Temple and Schur bounds for Fe₄ as a sulfide-bridged cubane

Sites 1, 2, 3 are Fe²⁺ (s = 2); site 4 is Fe³⁺ (s = 5/2). H = Σ J Sᵢ·Sⱼ over 6 bonds (model values, cm⁻¹):
J = 220 on 3–4
J = 200 on 1–4
J = 150 on 2–4
J = 50 on 1–2, 1–3, 2–3
Bound E(S), the lowest energy of total spin S, and find the ground state's spin.

Bounds are rounded outwards (lower ones down, upper ones up), and the squared elements w are rounded up. Errors and differences come from the printed numbers.

With S(…) summing spins, H is H₀ = 50 S₁·S₃ + 50 S(1,3)·S₂ + 200 S(1,2,3)·S₄ plus V = −50 S₂·S₄ + 20 S₃·S₄. If S(1,3) and S(1,2,3) have spins a and b, H₀ has Kambe's levels ε = −75 b(b+1) + 100 S(S+1) − 1325. Piece by piece,
  −50 S₂·S₄ ≥ −50×2×(5/2) = −250
  20 S₃·S₄ ≥ −20×2×(5/2 + 1) = −140
So V ≥ −250 − 140 = −390.

By Weyl, a sector's nth level is at least its nth ε − 390; ρ is this bound for n = 2. Its first Kambe state has ⟨H⟩ = η ≥ E, where each bond of V adds J × projection factors × the dot product of the groups it joins. V's squared elements w to other states follow from 6j symbols, and only nonzero ones are listed. Temple gives E ≥ η − Σw/(ρ − η) if η < ρ. The Schur complement gives E ≥ L if L < ρ and Σ w/(ε − 390 − L) ≤ η − L.

S = 7/2, 18 multiplets: (a, b) = (4, 6) at ε = −2900, (3, 5) at −2000, (4, 5) at −2000, (2, 4) at −1250, …
  η = −2900 − 50×(1/3)×(−35/2) + 20×(1/3)×(−35/2) = −2725, and ρ = −2390.
  To (3, 5) at −2000: w = 20²×455/264 < 689.4
  To (4, 5) at −2000: w = (−2×50 − 20)²×455/792 < 8272.8
  Temple: E ≥ −2725 − 8962.2/335 ≥ −2751.8.
  Schur: L = −2750 works, as 689.4/360 + 8272.8/360 ≤ 1.915 + 22.98 = 24.895 ≤ 25.

S = 5/2, 18 multiplets: (a, b) = (3, 5) at ε = −2700, (4, 5) at −2700, (2, 4) at −1950, (3, 4) at −1950, …
  η = −2700 − 50×(2/5)×(−15) + 20×(3/10)×(−15) = −2490. The lowest ε is degenerate, so Weyl's E ≥ −3090 stands.

S = 3/2, 15 multiplets: (a, b) = (2, 4) at ε = −2450, (3, 4) at −2450, (4, 4) at −2450, (1, 3) at −1850, …
  η = −2450 − 50×(1/2)×(−25/2) + 20×(1/4)×(−25/2) = −2200. The lowest ε is degenerate, so Weyl's E ≥ −2840 stands.

S = 1/2, 9 multiplets: (a, b) = (1, 3) at ε = −2150, (2, 3) at −2150, (3, 3) at −2150, (4, 3) at −2150, …
  η = −2150 − 50×(2/3)×(−10) + 20×(1/6)×(−10) = −1850. The lowest ε is degenerate, so Weyl's E ≥ −2540 stands.

Diagonalization certifies −2736.2234 ≤ E(7/2) ≤ −2736.2233. Errors from that upper end, relative to η − E ≈ −2725 + 2736.2233 = 11.2233, with Schur and Ritz keeping the lowest Kambe states exactly:
  Weyl: ≥ −3290 (4934%)
  Temple: ≥ −2751.8 (139%)
  1 state: ≥ −2750 (123%), ≤ −2725 (100%)
  3 states: ≥ −2736.317 (0.83%), ≤ −2735.96 (2.3%)
  6 states: ≥ −2736.2242 (<0.01%), ≤ −2736.2190 (0.038%)
With the true second level, about −1962.31, in place of ρ, Temple's formula would give −2725 − 8962.2/762.69 ≈ −2736.75, an error of 4.7%.

For other spins Weyl gives E(9/2) ≥ −2390 from (4, 6), E(11/2) ≥ −1290 from (4, 6), E(13/2) ≥ 10 from (4, 6), and no less for the rest. That leaves S = 3/2, 5/2 and 7/2 open. With every sector diagonalized, E(7/2) ≤ −2736.2233 and any other spin has E ≥ −2631.83, so 7/2 is lowest, by at least 104.3933 cm⁻¹.